Sharing out the kinetic energy in H₈⁷⁺ as a twisted square prism

Nuclei 1–4 (charge 1) are at height z = 0.6, 1.05 from the z axis, at azimuths 45/4°, 405/4°, 765/4° and 1125/4°; nuclei 5–8 (charge 1) are at height z = −0.6, 1.05 from the z axis, at azimuths −45/4°, 315/4°, 675/4° and 1035/4°. They are held fixed. An electron in ℝ³, at distances r₁, …, r₈ from them, has H = −½Δ − 1/r₁ − … − 1/r₈ in atomic units. How well do fragments of fewer than 8 nuclei bound its ground energy E from below?

Bounds are rounded outwards (lower ones down, upper ones up), and distances before "or more" down. Gaps, and the percentages of them closed, come from the printed bounds.

The point group D₄ makes all 8 sites equivalent. The distances are
site | to 1 | to 2 | to 3 | to 4 | to 5 | to 6 | to 7 | to 8
1 | 0 | 1.48 | 2.1 | 1.48 | 1.27 | 1.67 | 2.38 | 2.12

If H is an average of Hamiltonians with charges on fewer sites, E is at least the average of their ground energies, since H's ground state is a trial state for each of these fragments. If each fragment's weight is shared among its images under D₄, it's enough to match the total charge 8 on {1–8}. Single atoms do best with charge 8 each, which gives E ≥ −32. For more sites, a search with linear programs picks weights, and charges in steps of 0.5. Beyond pairs it skips some sets of sites, favouring the most spread out. Pairs are certified in spheroidal coordinates, larger fragments by Birman–Schwinger.

With nearest-neighbour pairs:
−½Δ − 4/r₁ − 4/r₅ (sites 1.27 apart) ≥ −11.53, weight 1
Its images average to H, so E ≥ −11.53.

With all pairs:
−½Δ − 4/r₁ − 4/r₇ (sites 2.38 apart) ≥ −9.70, weight 1
Its images average to H, so E ≥ −9.70.

With triples:
−½Δ − 2.5/r₁ − 2.5/r₃ − 2.5/r₆ (sites 2.1, 1.67, 2.12 apart) ≥ −6.17, weight 2/3
−½Δ − 3/r₁ − 3/r₃ − 3/r₆ ≥ −8.04, weight 1/3
The charges add up: (2/3)(7.5) + (1/3)(9) = 8 on {1–8}. So E ≥ −(2/3)(6.17) − (1/3)(8.04) ≥ −6.80.

With quadruples:
−½Δ − 2/r₁ − 2/r₃ − 2/r₆ − 2/r₈ (sites 2.1, 1.67, 2.12, 2.12, 1.67, 2.1 apart) ≥ −5.73, weight 1
Its images average to H, so E ≥ −5.73.

With quintuples:
−½Δ − 1.5/r₁ − 2/r₂ − 2/r₃ − 2/r₅ − 2/r₈ (sites 1.26 or more apart) ≥ −7.00, weight 1/4
−½Δ − 1.5/r₁ − 1/r₂ − 1.5/r₃ − 1.5/r₆ − 2/r₈ (sites 1.26 or more apart) ≥ −5.22, weight 3/4
The charges add up: (1/4)(9.5) + (3/4)(7.5) = 8 on {1–8}. So E ≥ −(1/4)(7.00) − (3/4)(5.22) ≥ −5.67.

With sextuples:
−½Δ − 1/r₁ − 1/r₂ − 1.5/r₃ − 1/r₅ − 1/r₆ − 1.5/r₈ (sites 1.26 or more apart) ≥ −4.70, weight 1/3
−½Δ − 1.5/r₁ − 1.5/r₂ − 1/r₃ − 1.5/r₅ − 1.5/r₇ − 1.5/r₈ (sites 1.26 or more apart) ≥ −5.95, weight 2/3
The charges add up: (1/3)(7) + (2/3)(8.5) = 8 on {1–8}. So E ≥ −(1/3)(4.70) − (2/3)(5.95) ≥ −5.54.

All 8 nuclei together, with 15 Sturmian shells each, give −5.3796 ≤ E ≤ −5.3777 in 4.8 s. Gaps are measured from −5.3777.
fragments | site sets tried | lower | gap/(−E) | previous gap closed | added time
atoms | 1 | −32 | 495% | – | –
nearest-neighbour pairs | 1 | −11.53 | 114% | 77% | 0.1 s
all pairs | 6 | −9.70 | 80% | 30% | 0.4 s
triples | 4 | −6.80 | 26% | 67% | 20 s
quadruples | 4 | −5.73 | 6.6% | 75% | 10 s
quintuples | 4 | −5.67 | 5.4% | 17% | 27 s
sextuples | 4 | −5.54 | 3.0% | 44% | 38 s

By weight, the chosen pairs are 2.38 apart, against 1.79 over all 28 pairs. Searching again without one pair and its equivalents takes −9.70 to −9.92 for {1,7}. The pair bound lets each fragment choose its own state, with these uncertified moments:
state | ⟨−½Δ⟩ | ⟨1/r⟩ at 1–8
{1,7}, charges 4, 4 | 7.92 | 2.20
all 8 | 0.94 | 0.790
On average they pay 7.92 of kinetic energy for 17.6 of attraction, where the real state pays 0.94 for 6.3.

The nuclei repel by at least 16.40, so the −11.53 from nearest-neighbour pairs, unlike the atoms' bound, puts this geometry above −0.5, the energy of hydrogen and 7 distant bare nuclei.